Sturmian bounds for He₄H₃¹⁰⁺ as an evenly spaced chain

Nuclei 1–7, of charges 1, 2, 2, 1, 2, 2, 1, are fixed on the z axis at 0, 0.5, 1, 1.5, 2, 2.5 and 3. An electron in ℝ³, at distances r₁, …, r₇ from them, has H = −½Δ − 1/r₁ − 2/r₂ − 2/r₃ − 1/r₄ − 2/r₅ − 2/r₆ − 1/r₇ in atomic units. We enclose its ground energy E.

Bounds are rounded outwards (lower ones down, upper ones up), and the ratios Mv/v up for E's lower bound and down for its upper one. Gaps and percentages of −E come from the printed bounds.

The point group D∞h makes the sites within {1,7}, {2,6} and {3,5} equivalent. The table gives the distances Rᵢⱼ, the potential of the other charges Zⱼ, and ⟨H⟩ (rounded up) in each nucleus's own 1s orbital. Distances, overlaps and matrices are shown rounded, but used unrounded.
site | to 1 | to 2 | to 3 | to 4 | to 5 | to 6 | to 7 | Σ Zⱼ/Rᵢⱼ | 1s energy
1 | 0 | 0.5 | 1 | 1.5 | 2 | 2.5 | 3 | 8.80 | −6.39
2 | 0.5 | 0 | 0.5 | 1 | 1.5 | 2 | 2.5 | 9.73 | −10.0
3 | 1 | 0.5 | 0 | 0.5 | 1 | 1.5 | 2 | 10.8 | −11.0
4 | 1.5 | 1 | 0.5 | 0 | 0.5 | 1 | 1.5 | 13.3 | −8.17
Site 3 gives E ≤ −11.0, and merging all 11 units of charge gives E ≥ −60.5.

In the inner product of −½Δ + k²/2, k/rᵢ = Σₙ Pᵢₙ/n, where Pᵢₙ projects on the n² Sturmians of shell n about site i (hydrogen orbitals, all with exponent k). So H ≥ −k²/2 exactly when K = Σ ZᵢPᵢₙ/n is at most k (Birman–Schwinger). Past shell N, replacing 1/n by 1/(N+1) raises K and gives a lower bound on E, while replacing it by 0 gives an upper bound. As Σₙ Pᵢₙ = 1, either leaves a finite matrix.

For N = 1, K ≤ 5.5 + ½Σ ZᵢPᵢ₁, and that sum's nonzero eigenvalues are those of Mᵢⱼ = S(Rᵢⱼ)Zⱼ, with the overlap S(R) = (1+kR)e^(−kR). For a positive v, the top one lies between the least and greatest (Mv)ᵢ/vᵢ (Collatz–Wielandt). At k = 6.8, S(0.5) = 0.147, S(1) = 0.0087 and the rest are under 0.0005. Here are M, with its columns summed over equivalent sites, and a v:
M | 1,7 | 2,6 | 3,5 | 4 | v | Mv/v
1 | 1.000 | 0.294 | 0.017 | <0.001 | 1 | 1.312
2 | 0.147 | 2.000 | 0.295 | 0.009 | 1 | 2.451
3 | 0.009 | 0.295 | 2.017 | 0.147 | 1 | 2.468
4 | 0.001 | 0.035 | 0.587 | 1 | 1 | 1.623
So K ≤ 5.5 + 2.468/2 ≤ 6.8, and E ≥ −23.12.
For the upper bound, K ≥ Σ ZᵢPᵢ₁. At k = 3.5, S(0.5) = 0.478, S(1) = 0.136, S(1.5) = 0.033, S(2) = 0.0073, S(2.5) = 0.0015 and the rest are under 0.0005. Here are M, with its columns summed over equivalent sites, and a v:
M | 1,7 | 2,6 | 3,5 | 4 | v | Mv/v
1 | 1.000 | 0.959 | 0.286 | 0.033 | 2 | 3.699
2 | 0.479 | 2.015 | 1.021 | 0.136 | 4 | 3.666
3 | 0.143 | 1.021 | 2.272 | 0.478 | 5 | 3.528
4 | 0.066 | 0.544 | 1.912 | 1 | 4 | 3.965
So K reaches 3.528 ≥ 3.5, and E ≤ −6.125.

More shells, with k tuned, give these bounds in interval arithmetic. Only functions invariant under D∞h are needed, as the ground state is positive.
N | functions | tail 11/(N+1) | lower | upper | gap/(−E) | time
1 | 4 | 11/2 | −22.4 | −6.3 | 129% | 40 ms
2 | 11 | 11/3 | −15.6 | −8.5 | 57% | 20 ms
3 | 22 | 11/4 | −13.7 | −10.2 | 28% | 30 ms
4 | 36 | 11/5 | −13.0 | −11.2 | 14% | 20 ms
6 | 75 | 11/7 | −12.64 | −12.18 | 3.7% | 30 ms
8 | 128 | 11/9 | −12.57 | −12.41 | 1.3% | 40 ms
12 | 276 | 11/13 | −12.536 | −12.499 | 0.30% | 0.1 s
16 | 480 | 11/17 | −12.530 | −12.514 | 0.13% | 0.3 s
20 | 740 | 11/21 | −12.5271 | −12.5193 | 0.062% | 0.7 s
From N = 12 to 20 the gap falls like N^−3.0. The upper bound passes site 3's −11.0 by N = 4. An uncertified Ritz calculation in 337 Gaussians gives −12.5240.

A cut only misprices the weight beyond it. Here, uncertified, are the N = 20 trial state's weights ⟨Pᵢₙ⟩ in percent, the Gaussians' ⟨1/rᵢ⟩ = −∂E/∂Zᵢ, and the same derivative of the N = 2 lower bound.
site | n=1 | 2 | 3 | 4 | 5 | 6 | n>6 | ⟨1/rᵢ⟩ | at N=2
1 | 1.4 | 7.3 | 16.0 | 19.2 | 17.0 | 13.5 | 25.6 | 0.777 | 1.62
2 | 14.5 | 19.5 | 20.2 | 15.2 | 12.2 | 8.2 | 10.2 | 1.30 | 2.34
3 | 35.8 | 23.0 | 18.6 | 10.6 | 6.8 | 1.9 | 3.3 | 1.90 | 2.59
4 | 34.5 | 33.3 | 24.0 | 2.9 | 3.6 | 0.2 | 1.5 | 1.98 | 2.05
So ⟨−½Δ⟩ ≈ −12.52 + 2×0.777 + 4×1.30 + 4×1.90 + 1.98 ≈ 3.8. Cutting only some sites from 20 shells to 2 drops the lower bound from −12.53 to −13.50 for {2,6} (7.7% of −E), −13.35 for {1,7} (6.5%), −12.99 for {3,5} (3.7%) and −12.57 for {4} (0.32%).

Multiplying every length by t, at N = 20, with the nuclear repulsion U ≥ 56.60/t:
t | E | gap/(−E) | E + U at least
0.25 | [−29.6294, −29.6265] | 0.0098% | 196
0.5 | [−19.8703, −19.8661] | 0.021% | 93.3
0.75 | [−15.2575, −15.2517] | 0.038% | 60.2
1 | [−12.5271, −12.5193] | 0.062% | 44.0
1.25 | [−10.709, −10.698] | 0.10% | 34.5
1.5 | [−9.407, −9.393] | 0.15% | 28.3
2 | [−7.664, −7.642] | 0.29% | 20.6
E rises with t (Lieb–Simon), so each row's lower bound holds out to the next, starting from −60.5 at t = 0. That keeps E + U above He⁺'s −2 for all t ≤ 2.